Size consistency of a 2-RDM bound: one C–C σ bond and one lone pair of serine with its O1–C2–C3–N dihedral at 30°, far from a copy

A. Serine (C₃H₇NO₃, SMILES OCC(N)C(=O)O, with its heavy atoms numbered from the left), turned about its C2–C3 bond so that the dihedral O1–C2–C3–N is 30° (from 173°). Bond lengths in Å: C2–C3 1.55. We keep 4 electrons in 3 atom-centred combinations of RHF/6-31G orbitals, and freeze the other 52. They are 1 = p(O1), 2 = sp(C2→C3), 3 = sp(C3→C2).

B is a copy of A, with orbitals 4, 5 and 6.

H = Σ h_pq E_pq + ½ Σ (pq|rs)(E_pq E_rs − δ_qr E_ps), where E_pq = a_p†a_q + b_p†b_q, and a and b annihilate up and down electrons. Our bounds are for this finite model, defined by these rounded integrals, with h_pq = h_qp, (pq|rs) = (qp|rs) = (rs|pq) and all others zero. All energies are in millihartree.
h11 = −1831, h22 = −1627, h33 = −1465, h44 = −1831, h55 = −1627, h66 = −1465, h12 = −67, h13 = 4, h23 = −450, h45 = −67, h46 = 4, h56 = −450
(11|11) = 766, (11|22) = 323, (11|33) = 235, (22|22) = 778, (22|33) = 479, (33|33) = 792, (44|44) = 766, (44|55) = 323, (44|66) = 235, (55|55) = 778, (55|66) = 479, (66|66) = 792
(12|12) = 2, (23|23) = 14, (45|45) = 2, (56|56) = 14
(11|12) = −1, (11|13) = 7, (11|23) = −2, (22|12) = −11, (22|23) = 19, (33|12) = −6, (33|23) = 17, (44|45) = −1, (44|46) = 7, (44|56) = −2, (55|45) = −11, (55|56) = 19, (66|45) = −6, (66|56) = 17
(12|23) = −1, (45|56) = −1

A and B are so far apart that they don't interact, but we treat them as one system, with one electron removed, so N = 7. Does the error of a lower bound add over the two, and how cheaply can we bound the energy E of the lowest doublet to within 0.5, using no density matrix that covers a whole molecule? The variational 2-RDM (two-electron reduced density matrix) lower bound, or bootstrap, is a semidefinite program. Its unknowns are the one- and two-body moments (expectation values), and it minimizes ⟨H⟩ under conditions that the true state meets. The moments that it finds, the minimizer, need not be those of any state. They can be taken real, and averaged over spin rotations, the changes of orbitals' signs that leave H unchanged and a common phase of A's orbitals. For an open shell, averaging over rotations makes the program smaller but the bound weaker. We start with the sum rules ⟨N⟩ = 7, ⟨E_pq N⟩ = 7⟨E_pq⟩ and ⟨S²⟩ = ¾, and with ⟨O†O⟩ ≥ 0 for every O that removes two electrons (the P condition), adds two (Q) or moves one (G). At each step we try further conditions, going on to larger ones, up to a limit, if none gains much. We shortlist them by their results, and from that list keep the cheapest that meets the target, or else the cheapest that gains at least three quarters as much as the best.

For orbital 1, say, n1 = E11, q1 = n1 − 1, S1 is its spin, and s1 projects on single occupation. A configuration lists the number of electrons in each orbital. The upper bound comes from a trial state, here an equal mixture of the two degenerate lowest doublet eigenvectors, at −9740.72. Its main configurations, with their weights rounded down, are 211111 16.2%, 111211 16.2%, 211120 6.8%, 120211 6.8%, 202111 5.9%, 111202 5.9%. Numbers are computed in floating point unless they are called proved. Proved bounds are rounded outwards. Unproved energies and gains can be off by 1 in their last digit, as we round them so that they add up. Working uses the printed numbers, an expectation value given without working uses the unrounded moments, and a 0 may be a small number rounded.

The best way to share the electrons is A with 3 electrons and spin ½, at −4615.86, and B with 4 electrons and spin 0, at −5124.86, or the reverse. On each alone, P, Q and G leave gaps of 0.09 and 0.00, which add up to 0.09. H has no terms that link A and B, so equally good minimizers can differ in the moments that do, and a difference or violation there may cost no energy.

Step 1. P, Q and G give −9754.36, which leaves a gap of 13.64. We show a few of the moments, rounded, in units of 10⁻³. We mostly pick ones that differ a lot from the trial state's, or that a test below depends on.
moment | meaning | trial state | minimizer
s3 | sp(C3→C2) of A singly occupied | 583 | 610
s6 | sp(C3→C2) of B singly occupied | 583 | 610
q1q2 | excess electrons in p(O1) of A times excess electrons in sp(C2→C3) of A | −15 | −33
q1q3 | excess electrons in p(O1) of A times excess electrons in sp(C3→C2) of A | −2 | −23
q2q4 | excess electrons in sp(C2→C3) of A times excess electrons in p(O1) of B | 27 | 40
q3q4 | excess electrons in sp(C3→C2) of A times excess electrons in p(O1) of B | −42 | −22
E21 | an electron from p(O1) of A to sp(C2→C3) of A | 143 | 154
Against the trial state, the minimizer changes the terms of H that move no electrons by −33.0. Among the others, it saves most on moving an electron from p(O1) of A to sp(C2→C3) of A (−1.8), then an electron from p(O1) of B to sp(C2→C3) of B (−1.8).

From the trial state to the minimizer, A's mean number of electrons goes 3.5000 → 3.5000, its variance 0.2500 → 0.1810 and its squared spin 0.3750 → 0.3726. A's energy changes by −6.82, and B's by −6.82.

At each step we separately build a bound on each molecule's own energy, and may reserve a numbered test for one of them, even if other kinds of test promise more. To find the other numbered tests, we scan thousands of simple inequalities at the minimizer, and pick a few that it breaks, favouring short ones with a large estimated gain.

(1) An odd number of electrons in sp(C2→C3) of A and sp(C3→C2) of A leaves a net spin. With Y = 2 q1 + q2 + q3 − 1 and T = S2 + S3, Y + 2Tz is odd, so its square is at least 1, and averaging over rotations gives 3Y² + 4T² ≥ 3.
⟨Y²⟩ = ⟨7 − 4 q1 − 2 q2 − 2 q3 − 4 s1 − s2 − s3 + 4 q1q2 + 4 q1q3 + 2 q2q3⟩ = 7000 − 4(510) − 2(23) − 2(−33) − 4(489) − 603 − 610 + 4(−33) + 4(−23) + 2(−377) = 833
⟨T²⟩ = ⟨¾ s2 + ¾ s3 + 2 S2·S3⟩ = ¾(603) + ¾(610) + 2(−443) = 23.75
⟨3Y² + 4T² − 3⟩ = 3(833) + 4(23.75) − 3000 = −406, which is impossible. The trial state gives 15.4.

Erdahl's T2 condition is ⟨O†O + OO†⟩ ≥ 0 for any sum O of products of a creator followed by two annihilators. The three-body terms cancel.
(2) This tests the amplitude for moving an electron from sp(C2→C3) of A to sp(C3→C2) of A with the T2 operators u = E24a4, v = E34a4 and w = E14a4, writing (u,v) for ⟨u†v + vu†⟩.
(u,u) = ⟨½ − ½ s4 − ½ q2q4⟩ = 500 − ½(489) − ½(40) = 235.5
(v,v) = ⟨½ − ½ s4 − ½ q3q4⟩ = 500 − ½(489) − ½(−22) = 266.5
(w,w) = ⟨½ − ½ s4 − ½ q1q4⟩ = 500 − ½(489) − ½(38) = 236.5
(u,v) = ⟨−½ E32q4⟩ = −½(491) = −245.5
(u,w) = ⟨−½ E21q4⟩ = −½(87) = −43.5
(v,w) = ⟨−½ E31q4⟩ = −½(43) = −21.5
For O = 11u + 10v + 3w, (O,O) = 121(235.5) + 100(266.5) + 9(236.5) + 220(−245.5) + 66(−43.5) + 60(−21.5) = −897, which is impossible. The trial state gives 1105. Mixing in 897/2002 ≈ 45% of the trial state would repair it, so alone it can close at most that much of the gap.

(3) Let F be the part of H on molecule A.
Diagonalizing it for each number of electrons and spin that can occur there, and rounding down to eighths, shows that F is at least: (0, 0) 0, (1, ½) −2016.375, (2, 0) −3582.625, (2, 1) −3555.75, (3, ½) −4615.875, (3, 3/2) −3902, (4, 0) −5124.875, (4, 1) −4440.125, (5, ½) −4556.875, (6, 0) −3394.
With X = n1 + n2 + n3 − 4, it follows that F ≥ L = −5124.875 − 509 X. This is a subsystem constraint.
As plain numbers, the minimizer has ⟨F⟩ = −4877.18 and ⟨X⟩ = −0.5, so ⟨F − L⟩ = −4877.18 + 5124.875 + 509(−0.5) = −6.805, which is impossible. The trial state gives 0.01.

T1 is like T2, but for products of three annihilators. T2′ extends T2 by letting each of its two squares add its own single annihilators, on any of the same orbitals, to O. Braces limit O to some orbitals. Three sets in braces give the orbitals for each of O's three factors. Doublet or quartet limits O to that spin.
A condition's cost is its number of Lagrange multipliers: one for an equation or inequality, and r(r + 1)/2 for each spin block with r rows, which makes 2034 for P, Q and G. Its least eigenvalue is that of its matrix at the current minimizer, in the moments' units, with a row for each distinct product of operators. Its gain is the rise in the bound when we add it and solve again.
We usually include T1 or T2 on one whole molecule, drawn at random. To search for good orbitals for another condition, we estimate the gains of many choices, solve with up to three of the most promising, and list the best. Other candidates may just take the orbitals of a numbered test. In all we solve with 16 conditions, and list 10.
condition | cost | least eigenvalue | gain
(3) alone | 1 | – | 4.87
(2) alone | 1 | – | 0.39
(1) alone | 1 | – | 10.08
doublet T1 on {4,5,6} | 36 | −10 | 7.71
T1 on {4,5,6} | 37 | −10 | 12.22
(1) for every choice of orbitals | 60 | – | 11.12
quartet T2 on {1,2,3,4,5,6}†{4,6}{5,6} | 171 | −7.5 | 2.38
T1 on {1,2,3,4} | 220 | −10 | 12.22
T2′ on {1,3}†{4,5}{5,6} | 321 | −8.6 | 2.68
T2 on {1,2,3} | 423 | −1.3 | 0.33
We keep (1) alone, and the gap falls to 3.56.

Step 2. The unit is now 10⁻⁴.
moment | meaning | trial state | minimizer
q4 | excess electrons in p(O1) of B | 5080 | 7524
q6 | excess electrons in sp(C3→C2) of B | −334 | −72
s4 | p(O1) of B singly occupied | 4897 | 2474
S1·S6 | spin correlation of p(O1) of A and sp(C3→C2) of B | 0 | 42
E21 | an electron from p(O1) of A to sp(C2→C3) of A | 1428 | 1949

A's mean number of electrons goes 3.5000 → 3.2453, its variance 0.2500 → 0.1723 and its squared spin 0.3750 → 0.5505. A's energy changes by +128.40, and B's by −131.96.

(4) An odd number of electrons in sp(C2→C3) of B and sp(C3→C2) of B leaves a net spin. With Y = 2 q4 + q5 + q6 − 1 and T = S5 + S6, Y + 2Tz is odd, so 3Y² + 4T² ≥ 3.
⟨Y²⟩ = ⟨7 − 4 q4 − 2 q5 − 2 q6 − 4 s4 − s5 − s6 + 4 q4q5 + 4 q4q6 + 2 q5q6⟩ = 70000 − 4(7524) − 2(95) − 2(−72) − 4(2474) − 5841 − 5877 + 4(−176) + 4(16) + 2(−4035) = 9534
⟨T²⟩ = ⟨¾ s5 + ¾ s6 + 2 S5·S6⟩ = ¾(5841) + ¾(5877) + 2(−4308) = 172.5
⟨3Y² + 4T² − 3⟩ = 3(9534) + 4(172.5) − 30000 = −708, which is impossible. The trial state gives 154. So alone it can close at most 708/862 ≈ 82% of the gap.

(5) Let T = S1 + S2 + S3, the spin of molecule A, and R = S − T. They must couple to spin ½, so T·S = ½(S² + T² − R²) is 0 if T² = 0, and otherwise has these ranges: T² = ¾, −¼ to ¾; T² = 2, −½ to 1; T² = 15/4, −¾ to 5/4. So T² − T·S ≥ 0.
⟨T·R⟩ = ⟨S1·S4 + S1·S5 + S1·S6 + S2·S4 + S2·S5 + S2·S6 + S3·S4 + S3·S5 + S3·S6⟩ = 0 + 6 + 42 + 9 + 0 + (−2) + 16 + 0 + 6 = 77
With T·S = T² + T·R, ⟨T² − T·S⟩ = ⟨−T·R⟩ = −77, which is impossible. The trial state gives 0.

We solve with 13 conditions, and list 10.
condition | cost | least eigenvalue | gain
(5) alone | 1 | – | 0.15
(4) alone | 1 | – | 1.04
(5) for every choice of orbitals | 10 | – | 0.15
quartet T2 on {1,2,3} | 45 | −35 | 0.31
(4) for every choice of orbitals | 60 | – | 1.04
T2 on {1,2,3}†{2}{1,3} | 99 | −17 | 0.20
T2′ on {1,3}†{2}{1,3} | 115 | −12 | 0.23
T1 on {1,4,5,6} | 220 | −32 | 2.16
T1 on {1,2,3,4} | 220 | −42 | 2.15
T2 on {4,5,6} | 423 | −23 | 0.29
We keep T1 on {1,4,5,6}, and the gap falls to 1.40.

Step 3.
moment | meaning | trial state | minimizer
q2 | excess electrons in sp(C2→C3) of A | 253 | 374
q4 | excess electrons in p(O1) of B | 5080 | 7097
s1 | p(O1) of A singly occupied | 4897 | 6914
s4 | p(O1) of B singly occupied | 4897 | 2892
E21 | an electron from p(O1) of A to sp(C2→C3) of A | 1428 | 1652

A's mean number of electrons goes 3.5000 → 3.2893, its variance 0.2500 → 0.2031 and its squared spin 0.3750 → 0.5203. A's energy changes by +105.46, and B's by −106.86.

(6) X = q1 + q2 + q3, the electrons in molecule A less 3, takes integer values, so X² ≥ X.
⟨X⟩ = ⟨q1 + q2 + q3⟩ = 3076 + 374 + (−557) = 2893
⟨X²⟩ = ⟨3 − s1 − s2 − s3 + 2 q1q2 + 2 q1q3 + 2 q2q3⟩ = 30000 − 6914 − 5826 − 5847 + 2(−185) + 2(−79) + 2(−4008) = 2869
⟨½X(X − 1)⟩ = ½(2869) − ½(2893) = −12, which is impossible. The trial state gives 0.

We solve with 10 conditions, and list 8.
condition | cost | least eigenvalue | gain
(6) alone | 1 | – | 0.13
(6) for every choice of orbitals | 20 | – | 0.13
quartet T2 on {1,2}†{1,3}{2,3} | 21 | −19 | 0.14
doublet T1 on {1,2,3} | 36 | −17 | 0.46
T1 on {1,2,3} | 37 | −24 | 0.77
T2′ on {1,3}†{1,3}{1,2,3} | 274 | −26 | 0.97
T2 on {1,2,3}†{2,3}{1,2,3} | 345 | −29 | 0.55
T2 on {1,2,3} | 423 | −29 | 0.88
We keep T2′ on {1,3}†{1,3}{1,2,3}, and the gap falls to 0.43.

We can ask that a few orbitals have a positive reduced density matrix, with only the electron numbers and spins that the other orbitals can complete. Its higher moments are new unknowns, shared with any other condition on those orbitals.
In place of our additions, the density matrices of {1,2,3} and {4,5,6} would treat each molecule exactly, cost 208 and leave 0.00. Since H conserves A's number of electrons, we could also fix it with further sum rules, and take the least of the bounds for all possible numbers. For those nearest the trial state's, P, Q and G alone then give −8139.30 for 2, −9740.86 for 3, −9740.86 for 4 and −8139.30 for 5.

Our three additions cost 495, and meet the target. Leaving out each addition in turn would lose 0.00, 2.60 and 0.97. So (1), the costliest that the target can spare, could now be dropped, which would save 1 and leave a gap of 0.43. For comparison, P, Q and G would leave 0.46 with all of T1 at a cost of 2695, or 7.03 with all of T2′ at a cost of 30201.

For the member of the multiplet with Sz = S, which S₊ annihilates, instead of the average over rotations, P, Q and G alone would cost 5772 and leave an energy gap of 8.45.

For the conditions that we kept, the Lagrange multipliers write H as a constant plus terms with nonnegative expectation values (a sum-of-squares certificate, too long to print). Rounding them and the trial state, checking in exact arithmetic and rounding the result outwards proves −9741.15 ≤ E ≤ −9740.72.
Evaluating the certificate in the trial state shows where the remaining gap is, rounded so as to add up: 0.01 in P, 0.04 in Q, 0.23 in G, 0.09 in T1 on {1,4,5,6} and 0.06 in T2′ on {1,3}†{1,3}{1,2,3}. The other condition has under 0.01.